Choosing moments to bound the energy of a C₁₁H₁₁ radical with one hexagon in the Hubbard model

The molecule is C₁₁H₁₁, with the SMILES [CH2]c1ccc(C(=C)C=C)cc1. Its 11 carbons, numbered in that order, have one π orbital each, and the 11 bonds are 1–2–…–7, 8–9, 10–11, 2–11, 5–10 and 6–8. The Hamiltonian is H = −t Σ hᵢⱼ + U Σ nᵢ↑nᵢ↓, where hᵢⱼ = Σσ (c†ᵢσ cⱼσ + h.c.) hops along a bond. Here t = 1 and U = 1, so energies are in units of t.

E₀ is the lowest energy of this finite lattice model with 11 π electrons. Which of nine families of constraints raise a lower bound on it most cheaply?

Bounds are rounded outwards (lower ones down, upper ones up). Unless stated otherwise, gaps and percentages come from the printed numbers.

The Hückel levels are ±2.251, ±1.795, ±1.161, ±1, ±0.603 and 0, so 11 free electrons leave an open shell, with one in the orbital at 0, at a total of −13.62. With the interaction, the best determinant found gives E₀ ≤ −10.96785, and a Lanczos vector of spin 1/2 over 213,444 determinants gives E₀ ≤ −11.16802. Their difference, 0.20017, serves as the correlation energy.

A ground state chosen with total Sᶻ = ½ makes the matrix ⟨A†B⟩ positive semidefinite for A, B in any list of operators, and has ⟨A†(Σnᵢ − 11)⟩ = ⟨A†(Sᶻ − ½)⟩ = 0, so the least ⟨H⟩ under these conditions is a lower bound. The first list has 1, cᵢσ, nᵢ, nᵢ↑nᵢ↓, cᵢ↑cᵢ↓, the spins Sᵢ and their adjoints. Averaging over particle–hole conjugation and the symmetry (3↔11, 4↔10) leaves 328 unknown moments, and the bound is −13.61970, which up to rounding is no better than dropping the interaction. No state has the optimal moments found. They make atom 8 empty, single and double with probabilities p₀ = 0.000, p₁ = 1.000 and p₂ = 0.000, for which Cauchy–Schwarz limits √(⟨h₆₈⟩² + ⟨h₈₉⟩²) to √(8p₁)(√p₀ + √p₂) = 0.00, yet they have √(0.821² + 1.816²) = 1.99.

At atom 2 the equations of motion are
  [c₂↑, H] = −c₁↑ − c₃↑ − c₁₁↑ + n₂↓c₂↑,
  [n₂↓c₂↑, H] = n₂↓c₂↑ − (n₂↓c₁↑ − S⁻₂c₁↓ + c†₁↓c₂↑c₂↓) − (n₂↓c₃↑ − S⁻₂c₃↓ + c†₃↓c₂↑c₂↓) − (n₂↓c₁₁↑ − S⁻₂c₁₁↓ + c†₁₁↓c₂↑c₂↓).
They suggest some of these nine candidates, each taken together with adjoints, spin-rotated images and i ↔ j:
- Hubbard operators: nᵢ↓cᵢ↑ on the 11 atoms
- bond hops: c†ᵢσ cⱼσ′ on the 11 bonds
- spin-dressed electrons: Sᶻᵢcⱼ↑ + S⁻ᵢcⱼ↓ on the 11 bonds
- charge-dressed electrons: nᵢcⱼ↑ on the 11 bonds
- spin-3/2 operators: S⁺ᵢcⱼ↓ on the 11 bonds
- exchange operators: Sᵢ·Sⱼ on the 11 bonds
- distant spin dressings: Sᶻᵢcₖ↑ + S⁻ᵢcₖ↓ on the 14 pairs i, k two bonds apart
- distant hops: c†ᵢσ cₖσ′ on the 14 pairs i, k two bonds apart
- three-site density matrices: ρ ⪰ 0 on the 14 connected triples

Each round tries every candidate left. The table gives the share of the remaining gap that it closes, and in brackets the moments that it adds. Of those that close at least 2% and a third of the round's largest share, the best per added moment is kept. A row ends when its family is kept, and too large means over 3500 moments. We stop after six rounds. Figures for sets whose bounds aren't printed use unrounded values.

candidate | round 1 | round 2 | round 3 | round 4 | round 5 | round 6
Hubbard operators | 94% (115)
bond hops | 81% (448) | 2% (432) | 7% (386) | 5% (332) | 4% (304) | 3% (284)
spin-dressed electrons | 0% (291) | 57% (391)
charge-dressed electrons | 59% (273) | 31% (373) | 21% (569) | 17% (809)
spin-3/2 operators | 0% (424) | 3% (524) | 17% (646) | 8% (822) | 8% (1010) | too large
exchange operators | 0% (158) | 0% (158) | 0% (158) | 0% (140) | 0% (140) | 0% (112)
distant spin dressings | 0% (360) | 37% (478) | 40% (790)
distant hops | 3% (575) | 0% (557) | 0.3% (519) | 0.3% (482) | 0.4% (454) | 0.2% (444)
three-site density matrices | 70% (846) | 15% (794) | 15% (674) | 13% (620) | 18% (510)

round | added | moments | largest block | seconds for the kept set | E₀ ≥ | gap/correlation energy
1 | Hubbard operators | 443 | 18 | 0.2 | −11.30934 | 71%
2 | spin-dressed electrons | 834 | 34 | 0.7 | −11.22824 | 30%
3 | distant spin dressings | 1624 | 52 | 4.2 | −11.20389 | 18%
4 | charge-dressed electrons | 2433 | 68 | 10 | −11.19793 | 15%
5 | three-site density matrices | 2943 | 68 | 26 | −11.19254 | 12%
6 | bond hops | 3227 | 68 | 30 | −11.19179 | 12%

The spin-dressed electrons work together with the Hubbard operators: they raise the bound by under 0.001 in round 1, but by 0.08110 in round 2. Once the Hubbard operators are in, the gain from bond hops falls from 1.982 to 0.003. Leaving one family out of the final set multiplies its gap by 3.7 (Hubbard operators), 2.0 (spin-dressed electrons), 1.66 (distant spin dressings), 1.23 (charge-dressed electrons), 1.21 (three-site density matrices) and 1.03 (bond hops).

Here are some uncertified moments of the optima found, beside the symmetry-averaged trial state's. Spin correlations are left out where the energy needn't fix them yet.

moment | round 1 | round 2 | round 6 | trial state
⟨n₁↑n₁↓⟩ | 0.113 | 0.129 | 0.133 | 0.136
⟨n₂↑n₂↓⟩ | 0.216 | 0.219 | 0.220 | 0.224
⟨n₃↑n₃↓⟩ | 0.182 | 0.198 | 0.205 | 0.210
⟨n₄↑n₄↓⟩ | 0.195 | 0.206 | 0.210 | 0.215
⟨n₅↑n₅↓⟩ | 0.194 | 0.209 | 0.215 | 0.220
⟨h₁₂⟩ | 1.244 | 1.225 | 1.213 | 1.210
⟨h₂₃⟩ | 1.031 | 1.039 | 1.044 | 1.046
⟨h₃₄⟩ | 1.411 | 1.418 | 1.419 | 1.421
⟨h₄₅⟩ | 1.137 | 1.143 | 1.147 | 1.153
⟨h₅₆⟩ | 0.814 | 0.813 | 0.807 | 0.791
⟨S₁·S₂⟩ | – | −0.194 | −0.189 | −0.184
⟨S₂·S₃⟩ | – | −0.133 | −0.129 | −0.126
⟨S₃·S₄⟩ | – | −0.248 | −0.243 | −0.238
⟨S₄·S₅⟩ | – | −0.162 | −0.157 | −0.153

The mean occupations per one-electron orbital, each rounded on its own, are:

level | round 1 | round 2 | round 6 | trial state
−2.251 | 1.995 | 1.992 | 1.991 | 1.990
−1.795 | 1.990 | 1.988 | 1.988 | 1.988
−1.161 | 1.975 | 1.978 | 1.980 | 1.981
−1.000 | 1.965 | 1.973 | 1.978 | 1.982
−0.603 | 1.889 | 1.936 | 1.950 | 1.958
0.000 | 1.000 | 1.000 | 1.000 | 1.000
0.603 | 0.111 | 0.064 | 0.050 | 0.042
1.000 | 0.035 | 0.027 | 0.022 | 0.018
1.161 | 0.025 | 0.022 | 0.020 | 0.019
1.795 | 0.010 | 0.012 | 0.012 | 0.012
2.251 | 0.005 | 0.008 | 0.009 | 0.009

With the multipliers checked in interval arithmetic, the families kept give −11.19179 ≤ E₀ ≤ −11.16802. For other values of U, here is the bracket with the first list and Hubbard operators, and the share of it that one more family closes.

U | 2 | 4 | 8 | 16
E₀ ≤ | −9.146 | −6.272 | −3.565 | −1.854
E₀ ≥ | −9.568 | −7.155 | −4.562 | −2.539
bond hops | 4% | 5% | 3% | 2%
spin-dressed electrons | 59% | 55% | 55% | 58%
charge-dressed electrons | 24% | 20% | 17% | 14%
spin-3/2 operators | 2% | 1% | 1% | 0.5%
exchange operators | 0% | 0% | 0% | 0%
distant spin dressings | 32% | 25% | 17% | 9%
distant hops | 0% | 0% | 0% | 0%
three-site density matrices | 17% | 21% | 29% | 38%